H₂⁺ in a hard spheroid

Let r₁ and r₂ be the distances from z = −0.5 and z = 0.5 on the axis. An electron is kept to r₁ + r₂ < 5, with ψ = 0 on the boundary and H = −½∇² − 1/r₁ − 1/r₂, in atomic units. Enclose E, the lowest level with L_z = 0, in the 3D continuum.

Bounds are rounded outwards (lower ones down, upper ones up), as are the least and greatest ratios before they are added. Gaps come from the printed numbers.

Removing the wall and merging the charges gives E ≥ −2.

With ξ, η = (r₁ ± r₂) and ψ = f(ξ)g(η), 2r₁r₂(H − ε)ψ/ψ = α(ξ) + β(η), where
  αf = (1 − ξ²)f″ − 2ξf′ − (½εξ² + 2ξ)f,
  βg = (η² − 1)g″ + 2ηg′ + ½εη²g.
For positive f and g that vanish at the wall, min α + min β ≥ 0 proves E ≥ ε, and max α + max β ≤ 0 proves E ≤ ε, since (H − ε)ψ/ψ then has one sign (Barta). Put ξ = 1 + 4t in f and η = 1 − 2t in g, with derivatives in t from now on. When a quotient's numerator and denominator are expanded in t^j(1 − t)^(n − j), it is a weighted mean of the ratios of their coefficients.

At ε = −1.6:
  αf = −(½t + t²)f″ − (0.5 + 2t)f′ − (1.2 + 1.6t − 12.8t²)f, and a finite α needs f″(1) = −(5/3)f′(1),
  f = (1 − t)(35 − 75t + 77t² − 41t³ + 11t⁴ − t⁵) = 35 − 110t + 152t² − 118t³ + 52t⁴ − 12t⁵ + t⁶,
  α = (13 + 5t + 65.6t² − 444t³ + 738t⁴ − 499.2t⁵ + 142.4t⁶ − 12.8t⁷)/(35 − 75t + 77t² − 41t³ + 11t⁴ − t⁵),
  with ratios 13/35 ≈ 0.371, 96/170 ≈ 0.565, 368.6/362 ≈ 1.018, 414/444 ≈ 0.932, 173/342 ≈ 0.506, 54.8/166 ≈ 0.330, 31/47 ≈ 0.660, 8/6 ≈ 1.333.
  βg = −(t − t²)g″ − (1 − 2t)g′ − (0.8 − 3.2t + 3.2t²)g,
  g = 7 − 4t + 5t² − 2t³ + t⁴,
  β = (−1.6 − 2.4t + 8.8t² − 9.6t³ − 3.2t⁴ + 9.6t⁵ − 3.2t⁶)/(7 − 4t + 5t² − 2t³ + t⁴),
  with ratios −1.6/7 ≈ −0.229, −12/38 ≈ −0.316, −27.2/90 ≈ −0.302, −30.4/118 ≈ −0.258, −27.2/90 ≈ −0.302, −12/38 ≈ −0.316, −1.6/7 ≈ −0.229.
Since 0.33 − 0.32 > 0, E ≥ −1.6.

At ε = −1.2:
  αf = −(½t + t²)f″ − (0.5 + 2t)f′ − (1.4 + 3.2t − 9.6t²)f,
  f = (1 − t)(26 − 46t + 41t² − 19t³ + 4t⁴) = 26 − 72t + 87t² − 60t³ + 23t⁴ − 4t⁵,
  α = (−0.4 − 12.8t + 93.4t² − 256.2t³ + 328.8t⁴ − 195.2t⁵ + 38.4t⁶)/(26 − 46t + 41t² − 19t³ + 4t⁴),
  with ratios −0.4/26 ≈ −0.0154, −15.2/110 ≈ −0.1382, 23.4/201 ≈ 0.1164, −18.6/205 ≈ −0.0907, −13.4/123 ≈ −0.1089, 1/41 ≈ 0.0244, −4/6 ≈ −0.6667.
  βg = −(t − t²)g″ − (1 − 2t)g′ − (0.6 − 2.4t + 2.4t²)g,
  g = 3 − t + t²,
  β = (−0.8 + 1.8t − 4.2t² + 4.8t³ − 2.4t⁴)/(3 − t + t²),
  with ratios −0.8/3 ≈ −0.2667, −1.4/11 ≈ −0.1273, −3.6/16 ≈ −0.2250, −1.4/11 ≈ −0.1273, −0.8/3 ≈ −0.2667.
Since 0.117 − 0.127 < 0, E ≤ −1.2.

Polynomials fitted to flatten α and β do better, and are checked exactly. Numerical solutions guide the fits and each ε. The ranges are taken at ε ≈ E, and gaps are relative to the free level's binding 1/2 for charge 1. Degrees 2, 3 and 4 gave no enclosure.
degree | range of α | range of β | lower | upper | relative gap | seconds
6 | 0.0093 | 7.4e-7 | −1.3959 | −1.3871 | 0.018 | 0.2
8 | 0.0035 | 1.8e-9 | −1.3943 | −1.3913 | 0.0060 | 0.2
11 | 8.8e-5 | 2.8e-12 | −1.393138 | −1.393064 | 1.5e-4 | 0.2
15 | 5.3e-7 | 4.0e-16 | −1.39310358 | −1.39310313 | 9.0e-7 | 0.2
α and β approach the separation constants 0.2395 and −0.2395 (uncertified).

Varying the wall's ξ:
wall's ξ | lower | upper
3.8 | −1.18683 | −1.18682
5 | −1.39311 | −1.39310
6.6 | −1.44427 | −1.44423
8.2 | −1.45100 | −1.45083